Six quantum particles joined as a network of 6 bonds: bounds from springs

Six distinguishable particles of mass 1, except that number 6 has mass 4, move in the one-dimensional continuum at zero total momentum. They are bonded along 13, 24, 35, 36, 45, 46, and H = Σpᵢ²/2mᵢ + Σ_bonds v(r), with ħ = 1. Bound the ground-state energy E for v = √r and v = r^(3/2).

Bounds are rounded outwards (lower ones down, upper ones up), and the constants in their formulas in the safe direction. Percentages come from the printed numbers.

If the kinetic energy is at least Σap², with each p conjugate to its bond, then E is at least the sum of the lowest levels e(a) of ap² + v. The naive split divides each particle's 1/2m equally among its bonds. Any springs kr²/2 on the bonds give a split that wastes nothing: if their ground state has ⟨r²⟩ = (1/2)D on a bond, then a = kD²/2 and p = Σₗ⟨rₗ·r⟩pₗ/⟨r²⟩ (optimized Hall–Post). In the tables D, a and e are rounded down in turn, and sums count each bond of a row. For k = 1 the normal modes' z = ω² solve (2z − 3)(z² − 4z + 2)(z² − 5z + 3) = 0, and are 0.586, 0.697, 1.50, 3.41, 4.30, so Σω = ΣD ≈ 6.75.
bonds | naive a | D | a
13, 24 | 1/2 + 1/6 = 2/3 | 1.319970 | 0.871160
35, 45 | 1/6 + 1/4 = 5/12 | 1.165191 | 0.678835
36, 46 | 1/6 + 1/16 = 11/48 | 0.888429 | 0.394653

For v = √r, scaling gives e(a) ≥ 1.05961 a^(1/5). The best springs obey k ∝ 1/D^(3/4), solved by iteration (0.05 s) and rounded.
bond | naive e | e at k = 1 | tuned k | D | a | e
13 (×2) | 0.9770 | 1.03077 | 0.66 | 1.60626 | 0.85142 | 1.02606
35 (×2) | 0.8894 | 0.98061 | 0.77 | 1.30549 | 0.65615 | 0.97397
36 (×2) | 0.7891 | 0.87981 | 1 | 0.92035 | 0.42352 | 0.89232
Summing over bonds gives E ≥ 5.3110 (naive), 5.78238 (k = 1) and 5.78470 (tuned k). Parabolas α + 0.836 kr²/2 that touch v lie above it, so envelope theory gives Σα + (1/2)Σω ≤ 4.0942 + 2.9858 × √0.836, and E ≤ 6.8243. A Gaussian with variances sD has ⟨H⟩ ≤ 0.74643/s + 5.2195 s^(1/4), so E ≤ 5.8348 at s = 0.64. Write it as exp(−ρ²/4s). Any function of this hyperradius ρ sees at most −0.59715∇² + 3.6277 √ρ in 5 dimensions, the operator that reproduces those terms, so E ≤ 5.8176. A sum of 50 Gaussians reaches 5.7970 (13 s).
Thus 5.78470 ≤ E ≤ 5.7970. Relative to the best upper bound, the three splits fall short by 8.4%, 0.25% and 0.21%, and the envelope misses by 18%. Tuning the springs closes 16% of the gap left at k = 1.

For v = r^(3/2), scaling gives e(a) ≥ 1.00118 a^(3/7). The best springs obey k ∝ 1/D^(1/4), solved by iteration (0.04 s) and rounded.
bond | naive e | e at k = 1 | tuned k | D | a | e
13 (×2) | 0.8414 | 0.943712 | 0.9 | 1.387651 | 0.866508 | 0.941549
35 (×2) | 0.6879 | 0.848029 | 0.93 | 1.202627 | 0.672534 | 0.844647
36 (×2) | 0.5324 | 0.672142 | 1 | 0.897188 | 0.402473 | 0.677818
Summing over bonds gives E ≥ 4.1234 (naive), 4.927766 (k = 1) and 4.928028 (tuned k). Parabolas α + 1.99 kr²/2 that touch v lie above it, so envelope theory gives Σα + (1/2)Σω ≤ 0.7741 + 3.2646 × √1.99, and E ≤ 5.3794. A Gaussian with variances sD has ⟨H⟩ ≤ 0.816130/s + 5.76020 s^(3/4), so E ≤ 4.9352 at s = 0.386. Functions of its hyperradius see at most −0.652904∇² + 1.78603 ρ^(3/2) in 5 dimensions, so E ≤ 4.9325. A sum of 50 Gaussians reaches 4.9297 (16 s).
Thus 4.928028 ≤ E ≤ 4.9297. Relative to the best upper bound, the three splits fall short by 16%, 0.039% and 0.034%, and the envelope misses by 9.1%. Tuning the springs closes 14% of the gap left at k = 1.